Branching on symmetry in a 2-RDM bound: 6 electrons in 5 orbitals of Sc(CH₂)₂⁻ with its Sc–C5 bond stretched to 4.20 Å

Sc(CH₂)₂⁻, linear at the metal, with its Sc–C5 bond stretched from 1.94 to 4.20 Å. Bond lengths in Å: C5–H6 1.09. We keep 6 electrons in 5 localized RHF/def2-SVP orbitals, and freeze the other 32. Filled in the mean field: 1 = σ(C5–H6), 2 = p(C5), 3 = σ(Sc–C5). Empty: 4 = σ*(Sc–C5), 5 = σ*(C5–H6).

H = Σ h_pq E_pq + ½ Σ (pq|rs)(E_pq E_rs − δ_qr E_ps), where E_pq = a_p†a_q + b_p†b_q, and a and b annihilate up and down electrons. Our bounds are for this finite model, defined by these rounded integrals, with h_pq = h_qp, (pq|rs) = (qp|rs) = (rs|pq) and all others zero. All energies are in millihartree.
h11 = −2440, h22 = −1902, h33 = −1056, h44 = −1731, h55 = −1562, h13 = 2, h14 = −26, h15 = −222, h34 = 454, h35 = −100, h45 = 53
(11|11) = 676, (11|22) = 464, (11|33) = 188, (11|44) = 418, (11|55) = 624, (22|22) = 518, (22|33) = 199, (22|44) = 435, (22|55) = 447, (33|33) = 217, (33|44) = 225, (33|55) = 186, (44|44) = 470, (44|55) = 410, (55|55) = 627
(12|12) = 49, (13|13) = 9, (14|14) = 39, (15|15) = 148, (23|23) = 7, (24|24) = 24, (25|25) = 27, (34|34) = 65, (35|35) = 9, (45|45) = 28
(11|13) = −19, (11|14) = 25, (11|15) = 16, (11|34) = −115, (11|35) = 43, (11|45) = 20, (22|13) = 5, (22|14) = 6, (22|15) = 95, (22|34) = −122, (22|35) = 20, (22|45) = 22, (33|13) = 7, (33|14) = −11, (33|15) = 23, (33|34) = −7, (33|35) = −3, (33|45) = −5, (44|13) = 11, (44|14) = −8, (44|15) = 99, (44|34) = −123, (44|35) = 15, (44|45) = 14, (55|13) = −18, (55|14) = 17, (55|15) = −7, (55|34) = −112, (55|35) = 44, (55|45) = 21
(12|23) = 8, (12|24) = −6, (12|25) = 30, (13|14) = −16, (13|15) = 19, (13|34) = −4, (13|45) = −10, (14|15) = −8, (14|34) = 5, (14|35) = −6, (14|45) = 28, (15|34) = −34, (15|35) = −9, (23|24) = −12, (23|25) = 6, (24|25) = −4, (34|35) = −11, (34|45) = −5, (35|45) = −7

We want a narrow window on the energy E of the lowest singlet. Does symmetry help more than further positivity conditions? The variational 2-RDM (two-electron reduced density matrix) lower bound, or bootstrap, is a semidefinite program. Its unknowns are the one- and two-body moments (expectation values), and it minimizes ⟨H⟩ under conditions that the true state meets. The moments that it finds, the minimizer, need not be those of any state. They can be taken real, and averaged over spin rotations and the changes of orbitals' signs that leave H unchanged. We start with the sum rules ⟨N⟩ = 6, ⟨E_pq N⟩ = 6⟨E_pq⟩ and ⟨S²⟩ = 0, and with ⟨O†O⟩ ≥ 0 for every O that removes two electrons (the P condition), adds two (Q) or moves one (G). Our plan from the start is to branch on a symmetry. In the first step we compare that with some cheap conditions, and then we set a target for the gap. At each later step we try further conditions, going on to larger ones, up to a limit, if none gains much. We shortlist them by their results, and from that list keep the cheapest that meets the target, or else the cheapest that gains at least three quarters as much as the best.

For orbital 1, say, α1 = a1†a1, β1 = b1†b1, α1′ = 1 − α1, n1 = E11, m1 = 2 − n1, S1 is its spin, and z1, s1 and d1 project on zero, single and double occupation. A configuration lists the number of electrons in each orbital. The upper bound comes from a trial state, here the lowest singlet eigenvector, at −6144.347. Its main configurations, with their weights rounded down, are 22200 90.2%, 20220 5.6%, 22020 1.3%, 20211 0.71%, 02202 0.67%, 22110 0.55%. Numbers are computed in floating point unless they are called proved. Proved bounds are rounded outwards. Unproved energies and gains can be off by 1 in their last digit, as we round them so that they add up. Working uses the printed numbers, an expectation value given without working uses the unrounded moments, and a 0 may be a small number rounded.

Step 1. P, Q and G give −6146.024, which leaves a gap of 1.677. We show a few of the moments, rounded, in units of 10⁻⁴. We mostly pick ones that differ a lot from the trial state's, or that a test below depends on.
moment | meaning | trial state | minimizer
m2 | holes in p(C5) | 1300 | 1390
n4 | electrons in σ*(Sc–C5) | 1610 | 1721
z1 | σ(C5–H6) empty | 78 | 92
S1·S3 | spin correlation of σ(C5–H6) and σ(Sc–C5) | −12 | −20
S2·S4 | spin correlation of p(C5) and σ*(Sc–C5) | 0 | −142
E41² | a pair from σ(C5–H6) to σ*(Sc–C5) | −387 | −705
E41E53 | electrons from σ(C5–H6) to σ*(Sc–C5) and from σ(Sc–C5) to σ*(C5–H6) | −122 | 47
Against the trial state, the minimizer changes the terms of H that move no electrons by +2.23. Among the others, it saves most on moving a pair from σ(C5–H6) to σ*(Sc–C5) (−1.24), then two electrons from σ(C5–H6) and σ(Sc–C5) to σ*(Sc–C5) and σ*(C5–H6) (−0.89), then a pair from p(C5) to σ*(C5–H6) (−0.84).

To find the numbered tests, we scan thousands of simple inequalities at the minimizer, and pick a few that it breaks, favouring short ones with a large estimated gain. For contrast, we sometimes add one that it meets.

(1) The spin of σ(C5–H6) can't pair fully with σ(Sc–C5) and σ*(C5–H6) at once. They have spin j ≤ 1, and its product with a spin ½ is at least −(j + 1)/2. So S1·(S3 + S5) ≥ −s1.
⟨s1 + S1·S3 + S1·S5⟩ = 27 + (−20) + (−15) = −8, which is impossible. The trial state gives 4.8. Mixing in 8/12.8 ≈ 62% of the trial state would repair it, so alone it can close at most that much of the gap.

Erdahl's T1 condition is ⟨O†O + OO†⟩ ≥ 0 for any sum O of products of three annihilators. The three-body terms cancel. T2 is like T1, but for products of a creator followed by two annihilators. T2′ extends T2 by letting each of its two squares add its own single annihilators, on any of the same orbitals, to O. Braces limit O to some orbitals. Three sets in braces give the orbitals for each of O's three factors.
A condition's cost is its number of Lagrange multipliers: one for an equation or inequality, and r(r + 1)/2 for each spin block with r rows, which makes 1000 for P, Q and G. Its least eigenvalue is that of its matrix at the current minimizer, in the moments' units, with a row for each distinct product of operators. Its gain is the rise in the bound when we add it and solve again.
To search for good orbitals for a type of condition, we estimate the gains of many choices, solve with up to three of the most promising, and list the best. Other candidates may just take the orbitals of a numbered test. In all we solve with 10 conditions, and list 5.
condition | cost | least eigenvalue | gain
(1) alone | 1 | – | 0.081
(1) for every choice of orbitals | 30 | – | 0.081
T2 on {4,5} | 39 | −7.4 | 0.025
T1 on {1}{4,5}{1,3,4,5} | 61 | −15 | 0.293
T2′ on {4,5} | 81 | −7.4 | 0.025

Now consider symmetry. Every term of H changes the number of electrons in {2} by an even amount, so an eigenstate can be taken to have a definite parity there, which is that of the number of singly occupied orbitals.
{2} is even in the trial state, which requires −s2 = 0. The minimizer has ⟨−s2⟩ = −200, which shows that it mixes in the other parity.

We can ask that a few orbitals have a positive reduced density matrix, with only the electron numbers and spins that the other orbitals can complete. Its higher moments are new unknowns, shared with any other condition on those orbitals.
We can add the density matrix of such a set with both parities, or branch: solve once with only its even states and once with only its odd ones, and take the lower of the two bounds.
orbitals | both parities | even | odd | gain
{2} | −6146.024 | −6145.807 | −6133.938 | 0.217
As planned, we branch on {2}, which gains less than the best of the conditions above, even though we put a low cap on their cost. Adding all of T1 instead would gain 1.144 at a cost of 875. The odd branch is already above the trial state, so only the even one needs more work, and its gap is 1.460. We set a target of 0.15. From now on, a density matrix keeps only the states that can occur in that branch.

Step 2. The unit is now 10⁻⁵.
moment | meaning | trial state | minimizer
m2 | holes in p(C5) | 13002 | 12363
z1 | σ(C5–H6) empty | 785 | 892
m1n4 | holes in σ(C5–H6) times electrons in σ*(Sc–C5) | 794 | 1384
E41² | a pair from σ(C5–H6) to σ*(Sc–C5) | −3868 | −6342
E41E45 | electrons from σ(C5–H6) to σ*(Sc–C5) and from σ*(C5–H6) to σ*(Sc–C5) | 15 | −217

The negative eigenvalues of the whole T1 matrix, over spin orbitals, add up to −2306 in those units, with most weight on products of the orbitals 145 (16%), 115 (15%), 135 (14%) and 244 (12%). Those of T2 add up to −16170, led by 4†15 (9%), 2†15 (8%), 1†24 (6%) and 3†15 (5%).

(2) This tests the amplitude for moving a pair from σ*(Sc–C5) to σ*(C5–H6) with the T2 operators u = b5†a4a5, v = b4†a1a5 and w = b5†a1a4, writing (u,v) for ⟨u†v + vu†⟩.
(u,u) = ⟨α4α5β5′ + α4′α5′β5⟩ = ⟨β5 + α4α5 − α4β5 − α5β5⟩ = 1464 + 237 − 687 − 980 = 34
(v,v) = ⟨α1β4′α5 + α1′β4α5′⟩ = ⟨α5 + α1′β4 − α1′α5 − β4α5⟩ = 1464 + 389 − 975 − 687 = 191
(w,w) = ⟨α1α4β5′ + α1′α4′β5⟩ = ⟨α4 − α1′α4 + α1′β5 − α4β5⟩ = 7903 − 303 + 877 − 687 = 7790
(u,v) = ⟨−a4†b4†b5a1⟩ = 109
(u,w) = ⟨−a5†a1α4 + a5†a1β5⟩ = −(−199) + 179 = 378
(v,w) = ⟨−a5†b5†b4a4⟩ = −1207
For O = 6u − 5v − w, (O,O) = 36(34) + 25(191) + 7790 − 60(109) − 12(378) + 10(−1207) = −9357, which is impossible. The trial state gives 3511. So alone it can close at most 9357/12868 ≈ 73% of the gap.

(3) W = S1·S3 − S1·S4 vanishes unless σ(C5–H6) has an unpaired electron. If only orbital 3 has one too, W ≥ −¾, and if only 4 has, W ≥ −¼. If both have, W is 0 in the quartet and ±½√3 in the doublets. So, rounding down, W ≥ −⅞ s1.
⟨⅞ s1 + S1·S3 − S1·S4⟩ = ⅞(307) + (−211) − 128 ≈ −70, which is impossible. The trial state gives 142. So alone it can close at most 70/212 ≈ 33% of the gap.

(4) The spin of σ(Sc–C5) can couple to σ(C5–H6) only while that holds one electron, and S1·S3 is −¾ in a singlet and ¼ in a triplet. So S1·S3 ≥ −¾ s1.
⟨¾ s1 + S1·S3⟩ = ¾(307) + (−211) = 19.25, so it holds. The trial state gives 137.

Doublet or quartet limits O to that spin. A density matrix has a row for each allowed state. Higher moments are chosen to make the least eigenvalue as large as possible, even where kept conditions share them.
We solve with 19 conditions, and list 10.
condition | cost | least eigenvalue | gain
(3) alone | 1 | – | 0.024
(2) alone | 1 | – | 0.101
T1 on {1,2} | 3 | 92887 | 0.000
density matrix of {1,4} | 15 | −36 | 0.086
T1 on {1,4,5} | 37 | −140 | 0.409
(3) for every choice of orbitals | 60 | – | 0.024
(2) for every choice of orbitals | 60 | – | 0.101
T1 on {1}{4,5}{1,3,4,5} | 61 | −111 | 0.283
T2 on {1,3}†{1}{1,4,5} | 65 | −126 | 0.124
quartet T2 on {1,3,4,5}†{1,5}{4,5} | 78 | −238 | 0.910
We keep quartet T2 on {1,3,4,5}†{1,5}{4,5}, and the gap falls to 0.550.

Step 3. The unit is now 10⁻⁴.
moment | meaning | trial state | minimizer
m3 | holes in σ(Sc–C5) | 403 | 424
m1m3 | holes in σ(C5–H6) times holes in σ(Sc–C5) | 37 | 54
m1n5 | holes in σ(C5–H6) times electrons in σ*(C5–H6) | 324 | 347
m3n4 | holes in σ(Sc–C5) times electrons in σ*(Sc–C5) | 682 | 719
E41E53 | electrons from σ(C5–H6) to σ*(Sc–C5) and from σ(Sc–C5) to σ*(C5–H6) | −122 | −43

The negative eigenvalues of T1 add up to −62, led by 145 (29%), 155 (19%), 115 (14%) and 345 (8%). Those of T2 add up to −513, led by 2†15 (14%), 3†15 (8%), 4†15 (5%) and 4†45 (5%).

(5) This tests the amplitude for moving two electrons from σ(Sc–C5) to σ*(Sc–C5) and σ*(C5–H6) with the T2 operators u = b3†a1a5, v = b1†a1a5, w = b1†a3a4 and x = b4†a1a3.
(u,u) = ⟨α1β3′α5 + α1′β3α5′⟩ = ⟨α1′ − α1′β3′ − α1′α5 + β3′α5⟩ = 99 − 19 − 92 + 22 = 10
(v,v) = ⟨α1β1′α5 + α1′β1α5′⟩ = ⟨α1′ − α1′β1′ − α1′α5 + β1′α5⟩ = 99 − 82 − 92 + 81 = 6
(w,w) = ⟨β1′α3α4 + β1α3′α4′⟩ = ⟨α3′ − β1′α3′ + β1′α4 − α3′α4⟩ = 212 − 19 + 26 − 200 = 19
(x,x) = ⟨α1α3β4′ + α1′α3′β4⟩ = ⟨1 − α1′ − α3′ − β4 + α1′α3′ + α1′β4 + α3′β4⟩ = 10000 − 99 − 212 − 802 + 8 + 26 + 159 = 9080
(u,v) = ⟨b3†b1α1′ − b3†b1α5⟩ = −3 − (−3) = 0
(u,w) = 0
(u,x) = ⟨−a5†b4†b3a3⟩ = −259
(v,w) = ⟨a1†a5†a4a3⟩ = 4
(v,x) = ⟨−a5†b4†b1a3⟩ = −137
(w,x) = ⟨a4†b4†b1a1⟩ = −219
For O = 20u + 12v + 7w + x, (O,O) = 400(10) + 144(6) + 49(19) + 9080 + 480(0) + 280(0) + 40(−259) + 168(4) + 24(−137) + 14(−219) = −1167, which is impossible. The trial state gives 1296. So alone it can close at most 1167/2463 ≈ 47% of the gap.

We solve with 11 conditions, and list 6.
condition | cost | least eigenvalue | gain
(5) alone | 1 | – | 0.021
(5) with any coefficients | 10 | −2.2 | 0.025
quartet T2 on {1,3}†{1,5}{3,5} | 21 | −1.4 | 0.007
quartet T2 on {3,4,5} | 45 | −3.1 | 0.039
T1 on {1}{4,5}{1,3,4,5} | 61 | −3.3 | 0.049
density matrix of {1,4,5} | 85 | −0.94 | 0.222
We keep the density matrix of {1,4,5}, and the gap falls to 0.328.

Step 4. The unit is now 10⁻⁵.
moment | meaning | trial state | minimizer
d5 | σ*(C5–H6) doubly occupied | 816 | 847
n4 | electrons in σ*(Sc–C5) | 16099 | 16281
n5 | electrons in σ*(C5–H6) | 2845 | 2931
z1 | σ(C5–H6) empty | 785 | 803
E51E43 | electrons from σ(C5–H6) to σ*(C5–H6) and from σ(Sc–C5) to σ*(Sc–C5) | 8672 | 8993
Against the trial state, the minimizer changes the terms of H that move no electrons by +0.95. Among the others, it saves most on moving two electrons from σ(C5–H6) and σ(Sc–C5) to σ*(Sc–C5) and σ*(C5–H6) (−0.25), then a pair from p(C5) to σ*(C5–H6) (−0.20), then a pair from σ(Sc–C5) to σ*(Sc–C5) (−0.18).

The negative eigenvalues of T1 add up to −289, led by 145 (25%), 155 (17%), 115 (11%) and 135 (11%). Those of T2 add up to −2791, led by 2†15 (15%), 3†15 (5%), 5†25 (4%) and 5†45 (4%).

(6) This tests the amplitude for moving an electron from σ(C5–H6) to σ*(C5–H6) with the T2 operators u = b1†a1a3, v = b5†a4a5, w = b1†a3a5 and x = b3†a3a5.
(u,u) = ⟨α1β1′α3 + α1′β1α3′⟩ = ⟨β1′ − α1′β1′ + α1′α3′ − β1′α3′⟩ = 92
(v,v) = ⟨α4α5β5′ + α4′α5′β5⟩ = ⟨β5 + α4α5 − α4β5 − α5β5⟩ = 97
(w,w) = ⟨β1′α3α5 + β1α3′α5′⟩ = ⟨α3′ − β1′α3′ + β1′α5 − α3′α5⟩ = 2506
(x,x) = ⟨α3β3′α5 + α3′β3α5′⟩ = ⟨α3′ − α3′β3′ − α3′α5 + β3′α5⟩ = 484
(u,v) = 0
(u,w) = ⟨−a5†a1β1′ + a5†a1α3′⟩ = −324
(u,x) = ⟨a5†b1†b3a1⟩ = −20
(v,w) = ⟨−a3†b5†b1a4⟩ = 321
(v,x) = ⟨−a3†b5†b3a4⟩ = 42
(w,x) = ⟨b3†b1α3′ − b3†b1α5⟩ = −260
For O = 7u − 7v + 2w + 2x, (O,O) = 49(92) + 49(97) + 4(2506) + 4(484) − 98(0) + 28(−324) + 28(−20) − 28(321) − 28(42) + 8(−260) = −655, which is impossible. The trial state gives 656. So alone it can close at most 655/1311 ≈ 50% of the gap.

We solve with 21 conditions, and list 12. From a long list like this one we also drop some at random, but never the best of all.
condition | cost | least eigenvalue | gain
(6) alone | 1 | – | 0.007
T1 on {1,2,3} | 37 | 90501 | 0.000
quartet T2 on {3,4,5} | 45 | −34 | 0.014
T1 on {1}{4,5}{1,3,4,5} | 61 | 4.1 | 0.000
quartet T2 on {3,5}†{1,4,5}{3,4,5} | 78 | −24 | 0.050
density matrices of {1,2,3}, {1,2,4}, {1,2,5} and {3,4,5} | 190 | −5.7 | 0.098
T2′ on {3,4,5}†{4}{3,5} | 192 | −24 | 0.009
T2 on {1,4,5}†{3,5}{4,5} | 276 | −15 | 0.043
T1 on {1,5}{1,2,4,5}{2,3,4,5} | 510 | −34 | 0.081
quartet T2 on {1,2,4,5}†{1,3,4,5}{2,3,4,5} | 820 | −71 | 0.158
all of T1 | 875 | −68 | 0.137
quartet T2 | 1275 | −81 | 0.201
The last addition has cut the gain of T1 on {1}{4,5}{1,3,4,5} from 0.049 to 0.000. We keep quartet T2, and the gap falls to 0.127.

That meets the target. Without branching, the same additions and the density matrix of {2} with both parities would leave 0.144. For comparison, the even branch would leave 0.467 with all of T1 at a cost of 875, or 0.018 with all of T2′ at a cost of 10455.

For the conditions that we kept, the Lagrange multipliers write H as a constant plus terms with nonnegative expectation values (a sum-of-squares certificate, too long to print). Rounding them and the trial state, checking in exact arithmetic and rounding the result outwards proves that the odd branch is at least −6133.938, and that −6144.475 ≤ E ≤ −6144.347.
Evaluating the certificate in the trial state shows where the remaining gap is, rounded so as to add up: 0.010 in P, 0.016 in Q, 0.054 in G, 0.007 in the density matrix of {1,4,5} and 0.040 in quartet T2. The other conditions have under 0.001 each.